Contact forces on a line: energy bounds for ABC with masses 6 : 1 : 1

Particles on a continuous line, at zero total momentum, have H = Σpᵢ²/2mᵢ − Σgᵢⱼ δ(xᵢ − xⱼ), with ħ = 1, masses m_A = 6, m_B = 1 and m_C = 1, and couplings g_AC = 2, g_BC = 2 and g_AB = 1, 2 or 5. Bound the bottom E of the spectrum of ABC, and test its stability.

Bounds given as decimals are rounded outwards (lower ones down, upper ones up), and decimal values of ε down. Percentages come from the printed numbers.

Pairs. If the kinetic energy is shared out as Σaᵢⱼpᵢⱼ², with pᵢⱼ conjugate to xᵢ − xⱼ, each attractive pair contributes at least −g²/4a. With μ the reduced mass, the naive a = 1/(4μ) drops the pairs' overall motion, and Hall and Post's a = (mᵢ + mⱼ)/(2μΣm) does not. Their optimized version also mixes spectators' momenta into each pᵢⱼ (particles are numbered alphabetically). Percentages are gaps to the best upper bound, relative to its size.
For g_AB = 1, the attractive pairs AB, AC and BC get a = (7/24, 7/24, 1/2) and E ≥ −6/7 − 24/7 − 2 = −44/7 (53%), or a = (49/96, 49/96, 1/4) and E ≥ −24/49 − 96/49 − 4 = −316/49 (57%). With p₁₂ = (p₁ − p₂)/2 + (7/27)p₃, p₁₃ = (p₁ − p₃)/2 + (3/19)p₂ and p₂₃ = (p₂ − p₃)/2 − (4/33)p₁, the shares can be a = (0.2845, 0.4764, 0.6297), rounded down, and E ≥ −4.566 (11%).
For g_AB = 2, the attractive pairs AB, AC and BC get a = (7/24, 7/24, 1/2) and E ≥ −24/7 − 24/7 − 2 = −62/7 (50%), or a = (49/96, 49/96, 1/4) and E ≥ −96/49 − 96/49 − 4 = −388/49 (34%). With p₁₂ = (p₁ − p₂)/2 + (1/4)p₃, p₁₃ = (p₁ − p₃)/2 + (1/4)p₂ and p₂₃ = (p₂ − p₃)/2, the shares can be a = (0.42666, 0.42666, 0.52000), rounded down, and E ≥ −6.611 (12%).
For g_AB = 5, the attractive pairs AB, AC and BC get a = (7/24, 7/24, 1/2) and E ≥ −150/7 − 24/7 − 2 = −188/7 (70%), or a = (49/96, 49/96, 1/4) and E ≥ −600/49 − 96/49 − 4 = −892/49 (15%). With p₁₂ = (p₁ − p₂)/2 + (5/18)p₃, p₁₃ = (p₁ − p₃)/2 + (9/22)p₂ and p₂₃ = (p₂ − p₃)/2 + (13/54)p₁, the shares can be a = (0.55526, 0.35043, 0.37448), rounded down, and E ≥ −16.78 (6.2%).

Orderings. Cut space into the orderings of the particles, and split each contact's g into shares y and y′ for the two orderings that meet there. In one ordering, give the particles numbers u that step up by y from left to right. Completing the squares |∂ᵢΨ + 2mᵢuᵢΨ|², with Σmu shifted to 0, absorbs those shares and leaves the energy ε = −2[Σmu² − (Σmu)²/Σm], so E ≥ min ε. One choice is y = g/2. Another is Barta's, 2mᵢuᵢ = −∂ᵢ ln ψ for ψ = exp(−Σκᵢⱼ|xᵢ − xⱼ|) with κ = μg, and then ε is ψ's local energy. Mirror images are counted together.
For g_AB = 1, κ = 6/7 (AB), 12/7 (AC) and 1 (BC).
ordering | ε for y = g/2 | 2mu from ψ | its ε
ABC | −4 | −18/7, −1/7, 19/7 | −208/49
ACB | −31/4 | −18/7, 5/7, 13/7 | −124/49
BAC | −39/16 | −13/7, −6/7, 19/7 | −268/49
Halving is limited by ACB, where u = (0, 1, 2) and E ≥ −2[5 − 3²/8] = −31/4 (89%). Barta's choice is limited by BAC, and gives E ≥ −268/49 (33%).
For g_AB = 2, κ = 12/7 (AB), 12/7 (AC) and 1 (BC).
ordering | ε for y = g/2 | 2mu from ψ | its ε
ABC | −31/4 | −24/7, 5/7, 19/7 | −241/49
ACB | −31/4 | −24/7, 5/7, 19/7 | −241/49
BAC | −4 | −19/7, 0, 19/7 | −361/49
Halving is limited by ABC, where u = (0, 1, 2) and E ≥ −2[5 − 3²/8] = −31/4 (31%). Barta's choice is limited by BAC, and gives E ≥ −361/49 (25%).
For g_AB = 5, κ = 30/7 (AB), 12/7 (AC) and 1 (BC).
ordering | ε for y = g/2 | 2mu from ψ | its ε
ABC | −28 | −6, 23/7, 19/7 | −592/49
ACB | −31/4 | −6, 5/7, 37/7 | −844/49
BAC | −223/16 | −37/7, 18/7, 19/7 | −892/49
Halving is limited by ABC, where u = (0, 5/2, 7/2) and E ≥ −2[37/2 − 6²/8] = −28 (77%). Barta's choice is limited by BAC, and gives E ≥ −892/49 (15%).

Best shares. Maximizing min ε, with y + y′ ≥ g at each contact, is a convex problem, whose solution is rounded here. The last column compares its multipliers with the orderings' probabilities in the best one-term trial state, each rounded so that they add up to 1. For g_AB = 1:
ordering | y | ε | probability
ABC | 0.23, 1.325 | −4.146 | 0.266 / 0.260
ACB | 0.772, 0.675 | −4.149 | 0.303 / 0.356
BAC | 0.77, 1.228 | −4.150 | 0.431 / 0.384
So E ≥ −4.150, and with six decimals in y, E ≥ −4.149 (1.1%, 0.05 s).
For g_AB = 2:
ordering | y | ε | probability
ABC | 0.782, 1 | −5.931 | 0.280 / 0.300
ACB | 0.782, 1 | −5.931 | 0.279 / 0.300
BAC | 1.218, 1.218 | −5.935 | 0.441 / 0.400
So E ≥ −5.935, and with six decimals in y, E ≥ −5.933 (0.44%, 0.01 s).
For g_AB = 5:
ordering | y | ε | probability
ABC | 2.377, −0.16 | −15.86 | 0.327 / 0.357
ACB | 0.852, 2.16 | −15.87 | 0.212 / 0.203
BAC | 2.623, 1.148 | −15.86 | 0.461 / 0.440
So E ≥ −15.87, and with six decimals in y, E ≥ −15.856 (0.39%, 0.01 s).

Upper bounds. The state exp(−Σ c × gap between neighbours) is continuous if each rate c depends only on the two groups that the gap separates, and an ordering then has weight Π1/c, as does its mirror image.
For g_AB = 1, ψ has c = 18/7 (A|BC), 13/7 (B|AC) and 19/7 (C|AB), and the weighted mean of its ε gives E ≤ −4.034. Rates (2.8, 1.9, 2.6) give −4.074, and a sum of six such terms gives −4.103 (0.5 s).
For g_AB = 2, ψ has c = 24/7 (A|BC), 19/7 (B|AC) and 19/7 (C|AB), and the weighted mean of its ε gives E ≤ −5.866. Rates (3.6, 2.7, 2.7) give −5.886, and a sum of six such terms gives −5.907 (0.7 s).
For g_AB = 5, ψ has c = 6 (A|BC), 37/7 (B|AC) and 19/7 (C|AB), and the weighted mean of its ε gives E ≤ −15.70. Rates (6.3, 5.1, 2.9) give −15.761, and a sum of six such terms gives −15.795 (0.4 s).

Result. The same method bounds the fragments, whose energies are the break-up thresholds. For g_AB = 1, −4.149 ≤ E ≤ −4.103. The thresholds obey E(AC) ≥ −12/7, E(BC) ≥ −1 and E(AB) ≥ −3/7, so ABC is stable by at least 2.3. For g_AB = 2, −5.933 ≤ E ≤ −5.907. The thresholds obey E(AB) ≥ −12/7, E(AC) ≥ −12/7 and E(BC) ≥ −1, so ABC is stable by at least 4.1. For g_AB = 5, −15.856 ≤ E ≤ −15.795. The thresholds obey E(AB) ≥ −75/7, E(AC) ≥ −12/7 and E(BC) ≥ −1, so ABC is stable by at least 5.0.